Anticommuting sets for eight Majorana fermions with ten couplings

The γᵢ are Hermitian, with γᵢγⱼ + γⱼγᵢ = 2δᵢⱼ, and act on 16 states, of both fermion parities. A string is a Hermitian product such as iγ₁γ₂, and squares to 1. Enclose the lowest eigenvalue E₀ of
  (a) H = iγ₁γ₂ − iγ₂γ₃ − iγ₂γ₇ + iγ₅γ₈ + γ₁γ₂γ₃γ₆ + γ₁γ₄γ₅γ₈ + γ₁γ₅γ₇γ₈ + γ₂γ₃γ₆γ₈ + γ₂γ₄γ₅γ₇ − γ₃γ₅γ₇γ₈
  (b) H = iγ₁γ₂ + iγ₂γ₃ + iγ₂γ₇ − iγ₅γ₈ − γ₁γ₂γ₃γ₆ − γ₁γ₄γ₅γ₈ + γ₁γ₅γ₇γ₈ + γ₂γ₃γ₆γ₈ − γ₂γ₄γ₅γ₇ − γ₃γ₅γ₇γ₈

Bounds are rounded outwards (lower ones down, upper ones up). Percentages come from the rounded numbers as printed.

(a) Giving each term its own lowest eigenvalue, E₀ ≥ −10. These terms anticommute:
  iγ₁γ₂ with iγ₂γ₃, iγ₂γ₇, γ₁γ₄γ₅γ₈, γ₁γ₅γ₇γ₈, γ₂γ₃γ₆γ₈, γ₂γ₄γ₅γ₇
  iγ₂γ₃ with iγ₂γ₇, γ₂γ₄γ₅γ₇, γ₃γ₅γ₇γ₈
  iγ₂γ₇ with γ₁γ₂γ₃γ₆, γ₁γ₅γ₇γ₈, γ₂γ₃γ₆γ₈, γ₃γ₅γ₇γ₈
  iγ₅γ₈ with γ₂γ₃γ₆γ₈, γ₂γ₄γ₅γ₇
  γ₁γ₂γ₃γ₆ with γ₁γ₄γ₅γ₈, γ₁γ₅γ₇γ₈, γ₂γ₃γ₆γ₈, γ₂γ₄γ₅γ₇, γ₃γ₅γ₇γ₈
  γ₁γ₄γ₅γ₈ with γ₁γ₅γ₇γ₈, γ₂γ₃γ₆γ₈
  γ₁γ₅γ₇γ₈ with γ₂γ₃γ₆γ₈, γ₃γ₅γ₇γ₈
  γ₂γ₃γ₆γ₈ with γ₂γ₄γ₅γ₇
A sum Σ aP of mutually anticommuting strings squares to Σ a², so it is at least −√(Σ a²). Splitting the terms into such groups,
  −iγ₂γ₃ − iγ₂γ₇ − γ₃γ₅γ₇γ₈ ≥ −√(1 + 1 + 1) = −√3
  γ₁γ₂γ₃γ₆ + γ₁γ₄γ₅γ₈ + γ₂γ₃γ₆γ₈ + γ₁γ₅γ₇γ₈ ≥ −√(1 + 1 + 1 + 1) = −2
  γ₂γ₄γ₅γ₇ + iγ₅γ₈ ≥ −√(1 + 1) = −√2
  iγ₁γ₂ ≥ −1
and E₀ ≥ −3 − √2 − √3 ≥ −6.1463.

Putting a = ⟨P⟩ gives Σ⟨P⟩² ≤ 1 on any such set. These inequalities can be added with weights, even where the sets overlap. The weighted sets
  1 × {iγ₁γ₂, iγ₂γ₃, iγ₂γ₇}
  2 × {iγ₁γ₂, iγ₂γ₃, γ₂γ₄γ₅γ₇}
  4 × {iγ₅γ₈, γ₂γ₃γ₆γ₈, γ₂γ₄γ₅γ₇}
  3 × {iγ₁γ₂, γ₁γ₄γ₅γ₈, γ₁γ₅γ₇γ₈, γ₂γ₃γ₆γ₈}
  2 × {γ₁γ₂γ₃γ₆, γ₁γ₄γ₅γ₈, γ₁γ₅γ₇γ₈, γ₂γ₃γ₆γ₈}
  2 × {iγ₂γ₃, iγ₂γ₇, γ₃γ₅γ₇γ₈}
  4 × {iγ₂γ₇, γ₁γ₂γ₃γ₆, γ₁γ₅γ₇γ₈, γ₃γ₅γ₇γ₈}
add up to 6⟨iγ₁γ₂⟩² + 5⟨iγ₂γ₃⟩² + 7⟨iγ₂γ₇⟩² + 4⟨iγ₅γ₈⟩² + 6⟨γ₁γ₂γ₃γ₆⟩² + 5⟨γ₁γ₄γ₅γ₈⟩² + 9⟨γ₁γ₅γ₇γ₈⟩² + 9⟨γ₂γ₃γ₆γ₈⟩² + 6⟨γ₂γ₄γ₅γ₇⟩² + 6⟨γ₃γ₅γ₇γ₈⟩² ≤ 18. By Cauchy–Schwarz, with each squared coupling divided by its coefficient in that sum,
  ⟨H⟩² ≤ 18·(1/6 + 1/5 + 1/7 + 1/4 + 1/6 + 1/5 + 1/9 + 1/9 + 1/6 + 1/6) = 2119/70,
so E₀ ≥ −5.5020.

For an upper bound, start from the uniform mixture with iγ₂γ₃ = 1, iγ₁γ₄ = iγ₅γ₈ = −1. With c = cos θ and s = sin θ, U = exp(iθG/2) has U†PU = cP + i·sPG if P anticommutes with G. Apply U in turn for
  G = iγ₄γ₇, c₁ = 21/29, s₁ = −20/29
  G = γ₂γ₅γ₇γ₈, c₂ = 21/29, s₂ = −20/29
  G = γ₂γ₄γ₇γ₈, c₃ = 12/13, s₃ = −5/13
  G = γ₂γ₃γ₅γ₆, c₄ = 12/13, s₄ = 5/13
Only products of the fixed strings have nonzero means in the starting state, so ⟨iγ₁γ₂⟩ = −s₁s₂c₃c₄ = −57600/142129, ⟨iγ₂γ₃⟩ = c₂c₃ = 252/377, ⟨iγ₂γ₇⟩ = ⟨γ₁γ₂γ₃γ₆⟩ = 0, ⟨iγ₅γ₈⟩ = −c₃c₄ = −144/169, ⟨γ₁γ₄γ₅γ₈⟩ = −c₁c₄ = −252/377, ⟨γ₁γ₅γ₇γ₈⟩ = s₁c₂c₄ = −5040/10933, ⟨γ₂γ₃γ₆γ₈⟩ = −c₃s₄ = −60/169, ⟨γ₂γ₄γ₅γ₇⟩ = s₃ = −5/13, ⟨γ₃γ₅γ₇γ₈⟩ = −s₂ = 20/29. This gives ⟨H⟩ = −57600/142129 − 252/377 − 144/169 − 252/377 − 5040/10933 − 60/169 − 5/13 − 20/29 ≤ −4.4844.

Hence −5.5020 ≤ E₀ ≤ −4.4844, a gap of 23% of the trial energy's depth below the spectrum's mean (at 0). Numerically (uncertified) E₀ ≈ −5.0754, so the upper bound has 58% of the slack. In the numerical ground state the sets have Σ⟨P⟩² ≈ 0.80, 0.77, 0.94, 0.89, 0.82, 0.80, 0.87. Equality in the bound would need, among other things, ⟨iγ₂γ₃⟩ ≈ 0.65, ⟨γ₂γ₄γ₅γ₇⟩ ≈ −0.55 and ⟨γ₁γ₂γ₃γ₆⟩ ≈ −0.55, where that state has 0.55, −0.44 and −0.44.

(b) Term by term, E₀ ≥ −10. Grouping the terms,
  iγ₂γ₃ + iγ₂γ₇ − γ₃γ₅γ₇γ₈ ≥ −√(1 + 1 + 1) = −√3
  −γ₁γ₂γ₃γ₆ − γ₁γ₄γ₅γ₈ + γ₂γ₃γ₆γ₈ + γ₁γ₅γ₇γ₈ ≥ −√(1 + 1 + 1 + 1) = −2
  −γ₂γ₄γ₅γ₇ − iγ₅γ₈ ≥ −√(1 + 1) = −√2
  iγ₁γ₂ ≥ −1
and E₀ ≥ −3 − √2 − √3 ≥ −6.1463.

The weighted sets
  1 × {iγ₁γ₂, iγ₂γ₃, iγ₂γ₇}
  2 × {iγ₁γ₂, iγ₂γ₃, γ₂γ₄γ₅γ₇}
  4 × {iγ₅γ₈, γ₂γ₃γ₆γ₈, γ₂γ₄γ₅γ₇}
  3 × {iγ₁γ₂, γ₁γ₄γ₅γ₈, γ₁γ₅γ₇γ₈, γ₂γ₃γ₆γ₈}
  2 × {γ₁γ₂γ₃γ₆, γ₁γ₄γ₅γ₈, γ₁γ₅γ₇γ₈, γ₂γ₃γ₆γ₈}
  2 × {iγ₂γ₃, iγ₂γ₇, γ₃γ₅γ₇γ₈}
  4 × {iγ₂γ₇, γ₁γ₂γ₃γ₆, γ₁γ₅γ₇γ₈, γ₃γ₅γ₇γ₈}
add up to 6⟨iγ₁γ₂⟩² + 5⟨iγ₂γ₃⟩² + 7⟨iγ₂γ₇⟩² + 4⟨iγ₅γ₈⟩² + 6⟨γ₁γ₂γ₃γ₆⟩² + 5⟨γ₁γ₄γ₅γ₈⟩² + 9⟨γ₁γ₅γ₇γ₈⟩² + 9⟨γ₂γ₃γ₆γ₈⟩² + 6⟨γ₂γ₄γ₅γ₇⟩² + 6⟨γ₃γ₅γ₇γ₈⟩² ≤ 18. By Cauchy–Schwarz,
  ⟨H⟩² ≤ 18·(1/6 + 1/5 + 1/7 + 1/4 + 1/6 + 1/5 + 1/9 + 1/9 + 1/6 + 1/6) = 2119/70,
so E₀ ≥ −5.5020.

For an upper bound, start from the uniform mixture with γ₂γ₄γ₅γ₇ = γ₁γ₄γ₅γ₈ = γ₃γ₅γ₇γ₈ = 1. Apply U in turn for
  G = γ₂γ₃γ₅γ₈, c₁ = 21/29, s₁ = −20/29
  G = γ₂γ₄γ₇γ₈, c₂ = 21/29, s₂ = 20/29
  G = iγ₄γ₇, c₃ = 12/13, s₃ = 5/13
  G = γ₂γ₅γ₇γ₈, c₄ = 15/17, s₄ = −8/17
Then ⟨iγ₁γ₂⟩ = s₃s₄ = −40/221, ⟨iγ₂γ₃⟩ = c₁c₃s₄ = −2016/6409, ⟨iγ₂γ₇⟩ = s₁c₃ = −240/377, ⟨iγ₅γ₈⟩ = s₂ = 20/29, ⟨γ₁γ₂γ₃γ₆⟩ = ⟨γ₂γ₃γ₆γ₈⟩ = 0, ⟨γ₁γ₄γ₅γ₈⟩ = c₃ = 12/13, ⟨γ₁γ₅γ₇γ₈⟩ = −s₃c₄ = −75/221, ⟨γ₂γ₄γ₅γ₇⟩ = c₂c₄ = 315/493, ⟨γ₃γ₅γ₇γ₈⟩ = c₁c₃c₄ = 3780/6409. This gives ⟨H⟩ = −40/221 − 2016/6409 − 240/377 − 20/29 − 12/13 − 75/221 − 315/493 − 3780/6409 = −1626/377 ≤ −4.3129.

Hence −5.5020 ≤ E₀ ≤ −4.3129, a gap of 28% of the trial energy's depth below the spectrum's mean (at 0). Numerically E₀ ≈ −4.9362, so the upper bound has 52% of the slack. In the ground state the sets have Σ⟨P⟩² ≈ 0.65, 0.64, 0.92, 0.87, 0.96, 0.68, 0.82. Equality in the bound would need, among other things, ⟨iγ₂γ₃⟩ ≈ −0.65, ⟨iγ₁γ₂⟩ ≈ −0.55 and ⟨γ₃γ₅γ₇γ₈⟩ ≈ 0.55, where that state has −0.47, −0.42 and 0.45.